Bounds from closed walks for the mass-imbalanced Hubbard model on the tetragonal lattice of chains at n = 1

Spin-½ electrons move on an infinite three-dimensional lattice. The bond vectors, in the lattice basis, are of two types:
  α (chains): (1,0,0), with t↑ = 1, t↓ = 0.6
  β (between chains): (0,1,0), (0,0,1), with t↑ = 0.7, t↓ = 0.42
Each site has six bonds.

  H = Σ_bonds [−t↑ T↑_ij − t↓ T↓_ij] + Σ_sites U d_i,

with T↑_ij = c†_i↑ c_j↑ + h.c., T↓_ij = c†_i↓ c_j↓ + h.c., n_i = n_i↑ + n_i↓ and d_i = n_i↑ n_i↓. Here U = 8. There is n = 1 electron per site, with any magnetization, and e is the ground-state energy per site. What do closed walks prove about e and ⟨d⟩?

Bounds are rounded outwards (lower ones down, upper ones up). Gaps come from the printed bounds, as does the percentage after “at least”, which is rounded down.

The Langer–Mattis bound. The lattice is bipartite, so averaging over particle–hole conjugation makes every ⟨n_iσ⟩ = ½. Then b_iσ = (2n_i,−σ − 1)c_iσ has {b, b†} = 1 and ⟨{c, b†}⟩ = 0, so c and b obey Pauli's principle as two orbitals would. Since d = (c†b + b†c)/4 + n_σ/2, H is quadratic in them apart from U/4 per site, and a level ε of the spin-up hopping matrix gives the block [[ε, 1.25], [1.25, 0]] for spin up and 0.6 times that for spin down, with U shared in the ratio of the hoppings. Filling the negative levels gives
  e ≥ 2 − avg √(0.64ε² + 4),
where avg is the mean over that matrix's spectrum. The Fermi sea of the mean hopping in a staggered magnetic field ±Δ has ⟨d_i⟩ = ¼ − m_i², m_i being its staggered shift of ⟨n_i↑⟩. With |U|m² ≥ 2Δm − Δ²/|U|,
  e ≤ 2 + Δ²/8 − avg √(0.64ε² + Δ²).

The band is ε = −2 cos k₁ − 1.4 cos k₂ − 1.4 cos k₃. Let w count the walks of j steps to each site, weighted by the product of their t. Then Σw², averaged over the start, is M_2j = avg ε^2j.
  From the origin, by j:
    1: 1 on (−1,0,0), (1,0,0); 0.7 on (0,−1,0), (0,0,−1), (0,0,1), (0,1,0). Σw² = 3.96.
    2: 3.96 on (0,0,0); 1.4 on (−1,−1,0), (−1,0,−1), (−1,0,1), (−1,1,0), (1,−1,0), (1,0,−1), (1,0,1), (1,1,0); 1 on (−2,0,0), (2,0,0); 0.98 on (0,−1,−1), (0,−1,1), (0,1,−1), (0,1,1); 0.49 on (0,−2,0), (0,0,−2), (0,0,2), (0,2,0). Σw² = 38.1636.
    3: 8.88 on (−1,0,0), (1,0,0); 7.287 on 4 sites; 2.94 on 8 sites; 2.1 on 8 sites; 1.47 on 8 sites; 1.029 on 8 sites; 1 on (−3,0,0), (3,0,0); 0.343 on 4 sites. Σw² = 502.7676.
    4: 38.1636 on (0,0,0); 20.748 on 8 sites; 17.5224 on 4 sites; 15.76 on (−2,0,0), (2,0,0); 9.7216 on 4 sites; 5.88 on 8 sites; 4.116 on 16 sites; 2.94 on 8 sites; 2.8 on 8 sites; 1.4406 on 4 sites; 1.372 on 8 sites; 1 on (−4,0,0), (4,0,0); 0.9604 on 8 sites; 0.2401 on 4 sites. Σw² ≈ 7715.7.
Carried on to j = 6, this gives M_2 = 3.96, M_4 = 38.1636, M_6 = 502.7676, M_8 ≈ 7715.7, M_10 ≈ 129240 and M_12 ≈ 2290200. Numbers marked ≈ are rounded from exact fractions, which the later steps use.

In x = ε², the square root has negative even derivatives and positive odd ones. So Gauss's quadrature overestimates its mean, and Radau's, with an extra node at x = 0, underestimates it.
  One Gauss node, at M_2: e ≥ 2 − √(0.64 × 3.96 + 4) ≥ −0.5563.
  One Radau node, at M_4/M_2 ≈ 9.6373 with weight M_2²/M_4 ≈ 0.41090, and Δ = 3.7: 2 + 1.71125 − (0.5891) × 3.7 − (0.41090)√(0.64 × 9.6373 + 13.69) gives e ≤ −0.2994.
More nodes are zeros of the orthogonal polynomials P_(j+1) = εP_j − a_j P_(j−1), with a_j = 3.96, 1249/220, ≈6.0037, ≈5.6254, ≈5.7494, ≈5.8549. An equation with ≈ has rounded coefficients, and the nodes solve the exact one. Each sum is of weight × square root, and its bound is certified from unrounded values.
  Gauss, to M_6: x² − 15.641x + 23.775 ≈ 0 at 1.70612 and 13.93482; 0.81569 × 2.25653 + 0.18431 × 3.59420 ≈ 2.50308, so e ≥ −0.5031.
  Radau, to M_8, Δ = 3.7: x² − 21.266x + 77.988 ≈ 0 at 4.71065 and 16.55570; 0.40951 × 3.70000 + 0.49100 × 4.08715 + 0.09949 × 4.92805 ≈ 4.01227, so e ≤ −0.3010.
  Gauss, to M_10: x³ − 27.016x² + 167.91x − 136.69 ≈ 0 at 0.95583, 7.85552 and 18.20436; 0.65517 × 2.14749 + 0.28444 × 3.00459 + 0.06039 × 3.95611 ≈ 2.50051, so e ≥ −0.5006.
  Radau, to M_12, Δ = 3.7: x³ − 32.871x² + 292.43x − 593.3 ≈ 0 at 2.87898, 10.66064 and 19.33100; 0.31516 × 3.70000 + 0.47279 × 3.94114 + 0.17303 × 4.52911 + 0.03902 × 5.10508 ≈ 4.01230, so e ≤ −0.3010.
Walks of 16 steps give −0.5004 ≤ e ≤ −0.3010, and of 24 or 32 steps give −0.5003 ≤ e ≤ −0.3010, in <0.1 s. By Radau's rule the lower formula is at most −0.5002.

Anderson's bound instead spreads one cell of H − μN over equivalent terms of an operator h on the sites 011 101 110 111 112 211, numbered from 1, and takes its lowest level over all particle numbers. Sites are named by position, so 100 is the site at (1,0,0). The best weights, at μ = 4.15, round to
  h = −0.6(T↓_14 + T↓_46)/2 − 0.84(T↓_24 + T↓_34 + T↓_45)/3 − (T↑_14 + T↑_46)/2 − 1.4(T↑_24 + T↑_34 + T↑_45)/3 + 0.38(d_1 + d_6)/2 + 0.29(d_2 + d_3 + d_5)/3 + 7.33 d_4 − 0.24(n_1 + n_6)/2 − 0.22(n_2 + n_3 + n_5)/3 − 3.69 n_4.
With 0, 1, 2, … electrons the lowest levels are about 0.00, −3.99, −4.46, −4.57, −4.65, −4.72, −4.779, −4.765, −4.751, −4.72, −4.66, −4.24, −0.30. The proved minimum gives e ≥ −4.7793 + 4.15 = −0.6293.
Below, U varies, and the best bounds' gap is relative to |upper bound|.
U | Langer–Mattis | cluster | upper bound | gap
2 | −0.9525 | −1.2896 | −0.8274 | 15%
4 | −0.7409 | −0.9881 | −0.5374 | 38%
8 | −0.5003 | −0.6293 | −0.3010 | 66%
16 | −0.2922 | −0.3057 | −0.1561 | 87%
32 | −0.1549 | −0.1353 | −0.0789 | 71%
The cluster is better at U = 32. At large U the two formulas tend to −5.0688/|U| and −2.5344/|U|.

At U = 8, a Hartree–Fock state in a doubled cell (local spins up to 0.46, hardly any net spin) improves the upper bound to −0.3120, so at least 5% of the gap between the two 32-step bounds lies on the upper side. Thus −0.5003 ≤ e ≤ −0.3120. The lower bound comes from walks of 32 steps, by a separate certificate that is not shown. Since e is concave in U with slope ⟨d⟩, the chord to U = 32 gives ⟨d⟩ ≥ (−0.1353 + 0.3120)/24 ≥ 0.007, and that to U = 2 gives ⟨d⟩ ≤ (−0.3120 + 0.9525)/6 ≤ 0.107. Uncertified, the lower formula's slope is 0.042, and the best trial state has 0.034.